A strict-correlation bound on the ground state of four electrons hopping on 8 sites in a row

A finite lattice model has four spin-polarized electrons, at most one per site. The sites are at A 0, B 1, C 2, D 3, E 4, F 5, G 6, H 7. The Coulomb pair energy 120/r is rounded to w = 120, 60, 40, 30, 24, 20, 17 at distances r = 1, 2, 3, 4, 5, 6, 7. A trap 24r² around D gives the rounded site energies v = A 216, B 96, C 24, D 0, E 24, F 96, G 216, H 384. With n_i counting the particles on site i, the Hamiltonian is Ĥ = T + Σ v_i n_i + W, where W is the total repulsion and T hops with amplitude −t = −10 along the bonds AB, BC, CD, DE, EF, FG, GH. E₀ is its lowest eigenvalue.

Bounds are rounded outwards (lower ones down, upper ones up). Gaps come from the printed numbers.

The pair energies are
    B   C   D   E   F   G   H
A 120  60  40  30  24  20  17
B     120  60  40  30  24  20
C         120  60  40  30  24
D             120  60  40  30
E                 120  60  40
F                     120  60
G                         120

Upper bounds. Without hopping, a best configuration (list of occupied sites) is BCDF, with repulsion 120 + 60 + 30 + 120 + 40 + 60 = 430 and site energy 216, so E₀ ≤ 646. A trial vector from diagonalizing 70 states gives E₀ ≤ 627.87, with ⟨n⟩ = A 0.04, B 0.93, C 0.71, D 0.63, E 0.71, F 0.93, G 0.04, H 0.0001 (rounding makes them total 3.99). Gaps are relative to the 18.13 that hopping gains.

Lower bounds. For any potential u, Ĥ = (T + Σ (v_i + u_i) n_i) + (W − Σ u_i n_i). The first part describes free fermions, and is at least the sum of its lowest filled levels, which are rounded down here. The second is classical, and is at least its minimum over the 70 configurations.
1. Take u = 0. The filled levels sum to −6.73 + 22.62 + 29.31 + 96.54 = 141.74. The classical minimum is 225, at ACFH. So E₀ ≥ 366.74 (gap 1440%).
2. Take u = −v, which leaves bare hopping. The filled levels sum to −18.80 − 15.33 − 10.00 − 3.48 = −47.61. The classical minimum is 430 + 216 = 646, at BCDF (tied with BDEF). So E₀ ≥ 598.39 (gap 163%).
3. Take the mean field of the trial occupations, Σ_{j≠i} w_ij ⟨n_j⟩, rounded and shifted: u = (80, 41, 127, 141, 127, 41, 80, 0). The filled levels sum to 126.70 + 131.31 + 138.12 + 156.05 = 552.18. The classical minimum is 260 − 414 = −154, at ACEG. So E₀ ≥ 398.18 (gap 1267%).
4. Maximize over u, which is Kohn–Sham theory with the strictly correlated functional, and round: u = (36, 122, 208, 228, 208, 122, 36, 0). The filled levels sum to 208.30 + 210.83 + 220.79 + 236.08 = 876.00. The classical minimum is 430 − 680 = −250, at ACDE (tied with ACDF, BCDF, BCEF, BDEF, BDEG, CDEG and CDEH). So E₀ ≥ 626.00 (gap 10%).

Before u is rounded, mixtures of the free ground states and of the classical minima share one density, A 0.08, B 0.90, C 0.70, D 0.64, E 0.70, F 0.90, G 0.09, H 0.0003 (uncertified; rounding makes them total 4.01). The determinant of the filled levels is itself a trial state, with energy at most 630.5. The gap of 1.87 has two sources: the trial vector lies 0.86 above step 4's sum of levels and 1.01 above its classical minimum. Eight of the vector's likeliest configurations are
configuration | repulsion W | Σu | W − Σu above its minimum | probability
BCEF | 120 + 40 + 30 + 60 + 40 + 120 = 410 | 660 | 0 | 0.335
BDEF | 60 + 40 + 30 + 120 + 60 + 120 = 430 | 680 | 0 | 0.268
BCDF | 120 + 60 + 30 + 120 + 40 + 60 = 430 | 680 | 0 | 0.266
CDEF | 120 + 60 + 40 + 120 + 60 + 120 = 520 | 766 | 4 | 0.024
BCDE | 120 + 60 + 40 + 120 + 60 + 120 = 520 | 766 | 4 | 0.024
BDEG | 60 + 40 + 24 + 120 + 40 + 60 = 344 | 594 | 0 | 0.019
ACDF | 60 + 40 + 24 + 120 + 40 + 60 = 344 | 594 | 0 | 0.019
BCEG | 120 + 40 + 24 + 60 + 30 + 60 = 334 | 574 | 10 | 0.016

Changing the hopping, with u optimized anew and each gap relative to that hopping's gain:
t | E₀ ≥, with u = 0 | E₀ ≥, best u | E₀ ≤ | gap
2 | 368.9 | 644.109 | 644.207 | 5.5%
8 | 367.5 | 631.33 | 632.56 | 9.2%
10 | 366.7 | 626.00 | 627.87 | 10%
20 | 359.7 | 593.96 | 600.53 | 14%
80 | 215.9 | 355.69 | 375.94 | 7.5%
200 | −271.8 | −187.08 | −157.50 | 3.7%